Casimir bounds for Cu₅Cr₄ as a 9-site fragment of the face-centred cubic lattice

Sites 1, 3, 5, 8 are Cr³⁺ (s = 3/2); sites 2, 4, 6, 7, 9 are Cu²⁺ (s = 1/2). H = Σ J Sᵢ·Sⱼ over 12 bonds (model values, cm⁻¹):
J = 40 on 2–4, 4–6, 7–9
J = 20 on 1–2, 2–5, 3–6, 5–7, 6–8, 8–9
J = −10 on 1–4, 3–4
J = 6 on 1–3
Bound E₀, the lowest of its 8192 energies, by splitting H into solvable pieces.

Bounds are rounded outwards (lower ones down, upper ones up). Gaps, the slack and its shares come from the printed numbers.

If H is a sum of pieces, E₀ is at least the sum of their lowest eigenvalues. S(A) sums the spins on the sites A, so S(A)² = Σ s(s+1) + 2Σ Sᵢ·Sⱼ. Two such spins of sizes a and b, coupled to c (written a ⊗ b → c), have S(A)·S(B) = [c(c+1) − a(a+1) − b(b+1)]/2. Images are under (1 3)(2 6)(5 8)(7 9).

Minimizing each bond, E₀ ≥ −6×20×(1/2)×(3/2 + 1) − 6×(3/2)×(3/2 + 1) − 2×10×(1/2)×(3/2) − 3×40×(1/2)×(1/2 + 1) = −277.5. That would need S₂·S(1,4,5) = −2×1.25 − 0.75 = −3.25, below its minimum −2.25.

A star is a site with some of its neighbours. A linear program shares the couplings among stars:
  20 S₂·S(1,4,5) ≥ −20×(1/2)×(7/2 + 1) = −45; likewise S₆·S(3,4,8)
  20 S₄·S(2,6) ≥ −20×(1/2)×(1 + 1) = −20
  20 S₇·S(5,9) ≥ −20×(1/2)×(2 + 1) = −30; likewise S₉·S(7,8)
  6 S₁·S₃ ≥ −6×(3/2)×(3/2 + 1) = −22.5
  −10 S₁·S₄ ≥ −10×(3/2)×(1/2) = −7.5; likewise S₃·S₄
Pairs in several pieces get their full J: 2×20 = 40 on 2–4, 7–9 (and pairs equivalent by symmetry). So E₀ ≥ −2×45 − 20 − 2×30 − 22.5 − 2×7.5 = −207.5. Triangles such as S(1,2,4)² gain nothing. Bicliques such as S(1,4)·S(2,3) gain nothing.

S(A)², S(B)² and S(A)·S(B) commute, so mixed pieces are solvable too, bonded or not:
  20 S₂·S(1,4,5) + (10/7) S(1,4,5)² is least at 1/2 ⊗ 7/2 → 3: 20×(−9/4) + (10/7)×(63/4) = −45/2 [2 images]
  −(90/7) S₄·S(1,3) + 3 S(1,3)² is least at 1/2 ⊗ 1 → 3/2: −(90/7)×(1/2) + 3×2 = −3/7
  20 S₄·S(2,6) ≥ −20×(1/2)×(1 + 1) = −20
  20 S₇·S(5,9) ≥ −20×(1/2)×(2 + 1) = −30; likewise S₉·S(7,8)
  −(20/7) S₁·S₅ ≥ −(20/7)×(3/2)×(3/2) = −45/7; likewise S₃·S₈
  −(20/7) S₄·S₅ ≥ −(20/7)×(1/2)×(3/2) = −15/7; likewise S₄·S₈
Pairs in several pieces get their full J: 20/7 − 90/7 = −10 on 1–4; 20/7 − 20/7 = 0 on 1–5, 4–5; 2×20 = 40 on 2–4, 7–9 (and pairs equivalent by symmetry). Subtract the squares' s(s+1) terms, (20/7)×(3/4) + (82/7)×(15/4) = 645/14. So E₀ ≥ −2×45/2 − 3/7 − 20 − 2×30 − 2×45/7 − 2×15/7 − 645/14 = −2641/14.

Any state's mean energy bounds E₀ from above. A collinear state with 2, 3, 7, 8 down frustrates 3–4, 4–6 and gives −6×15 − 13.5 − 2×10 − 7.5 + 7.5 + 10 = −113.5. In a coupled state Sᵢ acts as gᵢS(A) (projection theorem), with g = 1 at first. Joining A to B adds the energy K times the product S(A)·S(B), where K = Σ J gᵢgⱼ over the bonds between them:
  Align S(3,8) to 3: g = 1/2.
  Align S(5,9) to 2: g = 1/4 for s = 1/2 and 3/4 for s = 3/2.
  S(5,9) with S₇, 2 ⊗ 1/2 → 3/2: product (3.75 − 6 − 0.75)/2 = −1.5, K = 20×(3/4) + 40×(1/4) = 25, energy −37.5; g scales by (6 − 1.5)/3.75 = 6/5 and −1/5.
  S₁ with S(5,7,9), 3/2 ⊗ 3/2 → 3: product (12 − 3.75 − 3.75)/2 = 2.25, K = 0, energy 0; g scales by 1/2 and 1/2.
  S(3,8) with S₆, 3 ⊗ 1/2 → 5/2: product (8.75 − 12 − 0.75)/2 = −2, K = 2×20×(1/2) = 20, energy −40; g scales by (12 − 2)/8.75 = 8/7 and −1/7.
  S(1,5,7,9) with S(3,6,8), 3 ⊗ 5/2 → 1/2: product (0.75 − 12 − 8.75)/2 = −10, K = 6×(1/2)×(4/7) + 20×(3/20)×(4/7) = 24/7, energy −240/7; g scales by (12 − 10)/0.75 = 8/3 and −5/3.
  S(1,3,5…9) with S₄, 1/2 ⊗ 1/2 → 1: product (2 − 0.75 − 0.75)/2 = 0.25, K = −10×(4/3) − 10×(−20/21) + 40×(5/21) = 40/7, energy 10/7; g scales by 1/2 and 1/2.
  S(1,3…9) with S₂, 1 ⊗ 1/2 → 1/2: product (0.75 − 2 − 0.75)/2 = −1, K = 20×(2/3) + 40×(1/2) + 20×(3/5) = 136/3, energy −136/3.
So E₀ ≤ −37.5 − 40 − 240/7 + 10/7 − 136/3 = −6539/42, with S = 1/2.

method | certified E₀ | relative gap to −168.76
12 bonds | ≥ −277.50 | 64%
+ 31 stars | ≥ −207.50 | 23%
+ 3 triangles | ≥ −207.50 | 23%
+ 2 bicliques | ≥ −207.50 | 23%
10 pieces as above | ≥ −188.65 | 12%
best mixed pieces found (0.2 s) | ≥ −183.05 | 8.5%
SDP, ⟨O†O⟩ ≥ 0 for O linear in the spins (20 moments, <0.1 s) | ≥ −292.01 | 73%
SDP, O quadratic (278 moments, 0.2 s) | ≥ −171.91 | 1.9%
collinear | ≤ −113.50 | 33%
coupled | ≤ −155.69 | 7.7%
diagonalization (blocks ≤ 292, <0.1 s) | −168.77 to −168.76 | 0

Uncertified ⟨Sᵢ·Sⱼ⟩, averaged over images, in the ground state (coupled state in brackets): −0.86 (−0.83) on 1–2, −2.71 (−2.86) on 1–3, 0.21 (0.05) on 1–4, −0.26 (−0.22) on 2–4, −0.88 (−0.80) on 2–5, −1.09 (−0.99) on 5–7, −0.35 (−0.38) on 7–9. The last split's slack, −168.76 + 188.65 = 19.89, divides among its pieces by how far their means in that state (from unrounded correlations) exceed their minima:
piece | mean | minimum | share with images
20 S₄·S(2,6) | −10.4 | −20 | 48%
−(20/7) S₄·S₅ | −0.67 | −15/7 | 15%
20 S₂·S(1,4,5) + (10/7) S(1,4,5)² | −21.35 | −22.5 | 12%
20 S₇·S(5,9) | −28.9 | −30 | 11%
−(20/7) S₁·S₅ | −5.66 | −45/7 | 8%
−(90/7) S₄·S(1,3) + 3 S(1,3)² | 0.86 | −3/7 | 6%

Diagonalization finds S = 3/2 for the ground state, not the coupled state's 1/2. It puts other total spins, led by 5/2, above −168.30, so at least 0.46 cm⁻¹ higher.